Lowest level of a decomino with free and repulsive walls

A · · ·
B C D ·
E F G H
I J · ·

In the union of these 10 unit squares, a particle has the energy ∫|∇ψ|² + ∮αψ², so that ∂ψ/∂n + αψ = 0 on the boundary. Here α = 5 along the top of A, the top of CD and the top of H; and α = 0 (free, or Neumann) on every other wall. Bound the lowest eigenvalue λ, in the continuum. Also bound s = ∫ψ² over the walls with α = 5, for the normalized ground state.

Bounds are rounded outwards (lower ones down, upper ones up). Gaps and the bounds on s come from the printed numbers.

A constant ψ gives λ ≤ (5×4)/10 = 2. Along a straight run of squares, the energy per unit probability is at least the lowest level of an interval with the same length and end coefficients.

direction | runs | length | α at the ends | level ≥
along x | A | 1 | 0, 0 | 0
along x | BCD | 3 | 0, 0 | 0
along x | EFGH | 4 | 0, 0 | 0
along x | IJ | 2 | 0, 0 | 0
along y | ABEI | 4 | 0, 5 | 0.139
along y | CFJ | 3 | 0, 5 | 0.241
along y | DG | 2 | 0, 5 | 0.510
along y | H | 1 | 0, 5 | 1.726

No square's two runs are cheaper than A's, so slicing gives λ ≥ 0.139.

From above, try a piecewise bilinear ψ with these corner values:

 1  1  ·  ·  ·
 6  3  1  1  ·
11 10  7  3  0
16 15 12  5  3
18 17 17  ·  ·

Summed over A to J, ∫|∇ψ|² = (96 + 244 + 292 + 136 + 156 + 204 + 264 + 76 + 30 + 96)/6 = 797/3 and ∫ψ² = (318 + 2146 + 1138 + 388 + 6162 + 4458 + 1770 + 310 + 9816 + 8418)/36 = 8731/9. The integral of ψ² is 28/3 where α = 5. So λ ≤ 2811/8731 ≤ 0.3220.

Hersch's method gives each shared edge its own number p, and adds p∫ψ² over that edge to the energy on one side and −p∫ψ² on the other, which changes nothing in total. Each square then separates into intervals with these Robin coefficients at their ends (α at walls), and λ is at least the lowest square's level. The table gives each interval's two coefficients and its ground state, with rounded constants and coordinates measured within the square, and adds up the exact levels, each rounded down.

square | x ends: ground state | y ends: ground state | level ≥
A | (0, 0): 1 | (−0.72, 5): sin(0.526(1−y) + 0.10) | 0.277
B | (0, 0.49): cos(0.648x) | (−0.5, 0.72): sinh(0.361(1−y) + 0.55) | 0.419 − 0.131 = 0.288
C | (−0.49, 0.41): cosh(0.537(1−x) + 1.0) | (−0.59, 5): sin(0.760(1−y) + 0.15) | −0.289 + 0.577 = 0.288
D | (−0.41, 0): cosh(0.687(1−x)) | (−0.51, 5): sin(0.868(1−y) + 0.17) | −0.473 + 0.752 = 0.279
E | (0, 0.14): cos(0.366x) | (−0.23, 0.5): cos(0.377y + 0.55) | 0.133 + 0.142 = 0.275
F | (−0.14, 0.59): cos(0.564x + 0.24) | (−0.4, 0.59): sinh(0.208(1−y) + 0.37) | 0.318 − 0.044 = 0.274
G | (−0.59, 1): sinh(0.398(1−x) + 0.42) | (0, 0.51): cos(0.659y) | −0.159 + 0.433 = 0.274
H | (−1, 0): cosh(1.20(1−x)) | (0, 5): cos(1.31y) | −1.440 + 1.726 = 0.286
I | (0, 0.07): cos(0.262x) | (0, 0.23): cos(0.462y) | 0.068 + 0.213 = 0.281
J | (−0.07, 0): cosh(0.268(1−x)) | (0, 0.4): cos(0.593y) | −0.072 + 0.351 = 0.279

Hence λ ≥ 0.274, set by F and G. Subdividing tightens this. Each row below uses the optimal p on its grid for the lower bound, and Rayleigh–Ritz with piecewise biquadratic functions for the upper one. Graded parts grow as 1:3:5:… from both ends.

parts per side | numbers p | functions | lower | upper | gap/upper | time
1 | 12 | 57 | 0.279 | 0.299 | 6.7% | 5 ms
2 equal | 64 | 193 | 0.2869 | 0.2957 | 3.0% | 10 ms
4 graded | 288 | 705 | 0.2916 | 0.2942 | 0.88% | 20 ms
8 graded | 1216 | 2689 | 0.29320 | 0.29385 | 0.22% | 80 ms
16 graded | 4992 | 10497 | 0.29363 | 0.29381 | 0.061% | 0.4 s

If α = 5 is changed to β, the old ground state shows that the new level is at most 0.29381 + (β − 5)s.

β | lower | upper | hence
2.5 | 0.26111 | 0.26130 | s ≤ 0.0131
4.5 | 0.28954 | 0.28982 | s ≤ 0.00854
5.5 | 0.29686 | 0.29718 | s ≥ 0.00610
7.5 | 0.30622 | 0.30660 | s ≥ 0.00496

The best biquadratic trial state has s = 0.00730, with 65.3% along the top of CD, 22.7% along the top of H and 12.0% along the top of A.